Two strictly correlated electrons in a harmonic wire

On a continuous line, ρ is the density of oscillator levels of unit length, occupied by 1 in n = 0 and 1 in n = 1. Pairs at distance d repel with w = exp(−d/2). V is the least mean repulsion of any plan, a joint distribution of the two positions with density ρ.

Bounds on the repulsion are rounded outwards (lower ones down, upper ones up). Gaps come from the printed numbers.

Let N(x) be the mean number to the left of x. For falling, convex w, Seidl's plan is optimal (Colombo, De Pascale and Di Marino): draw t uniformly from (0, 1), and put the electrons where N(x) = t and t + 1. It keeps the count in every interval as steady as whole numbers allow. Here the electrons' territories meet at x = 0.00.

To bound its energy, cut t into K equal slices. Since w is convex, a pair's mean repulsion in a slice is at least w at its mean distance (Jensen), and at most the chord of w there, drawn across all distances that the positions' ranges allow (w at the least, if they are unbounded). For K = 5, with the chords from unrounded positions:
t | ranges of the positions | mean positions | repulsion ≥ | ≤
0 to 0.2 | −∞ to −1.30, 0.00 to 0.34 | −1.652, 0.174 | 0.401 | 0.522
0.2 to 0.4 | −1.30 to −0.94, 0.34 to 0.65 | −1.113, 0.498 | 0.446 | 0.454
0.4 to 0.6 | −0.94 to −0.65, 0.65 to 0.94 | −0.795, 0.795 | 0.451 | 0.457
0.6 to 0.8 | −0.65 to −0.34, 0.94 to 1.30 | −0.498, 1.113 | 0.446 | 0.454
0.8 to 1 | −0.34 to 0.00, 1.30 to ∞ | −0.174, 1.652 | 0.401 | 0.522

Averaging over the slices, with the last upper bound standing for V in gap/V:
K | V ≥ | V ≤ | gap/V | time
1 | 0.429 | 1.000 | 133% | <0.01 s
2 | 0.429 | 0.673 | 57% | <0.01 s
5 | 0.4290 | 0.4818 | 12% | 0.01 s
20 | 0.4302 | 0.4366 | 1.5% | 0.04 s
100 | 0.43041 | 0.43116 | 0.17% | 0.2 s
500 | 0.430441 | 0.430545 | 0.024% | 1 s

The dual certificate is the Kantorovich potential u, whose slope at x is the leftward force from the other electron when one is at x. With u(−∞) = 0, uncertified and from unrounded positions:
x | ρ | N(x) | the other | u′ | u
−2 | 0.093 | 0.025 | 0.0 | 0.180 | 0.367
−1.75 | 0.19 | 0.060 | 0.1 | 0.198 | 0.414
−1.5 | 0.33 | 0.123 | 0.2 | 0.212 | 0.466
−1.25 | 0.49 | 0.225 | 0.4 | 0.221 | 0.520
−1 | 0.62 | 0.365 | 0.6 | 0.225 | 0.576
−0.75 | 0.68 | 0.530 | 0.8 | 0.226 | 0.632
−0.5 | 0.66 | 0.699 | 1.1 | 0.224 | 0.688
−0.25 | 0.60 | 0.856 | 1.4 | 0.215 | 0.744
0.25 | 0.60 | 1.144 | −1.4 | −0.215 | 0.744
0.5 | 0.66 | 1.301 | −1.1 | −0.224 | 0.688
0.75 | 0.68 | 1.470 | −0.8 | −0.226 | 0.632
1 | 0.62 | 1.635 | −0.6 | −0.225 | 0.576
1.25 | 0.49 | 1.775 | −0.4 | −0.221 | 0.520
1.5 | 0.33 | 1.877 | −0.2 | −0.212 | 0.466
1.75 | 0.19 | 1.940 | −0.1 | −0.198 | 0.414
2 | 0.093 | 1.975 | 0.0 | −0.180 | 0.367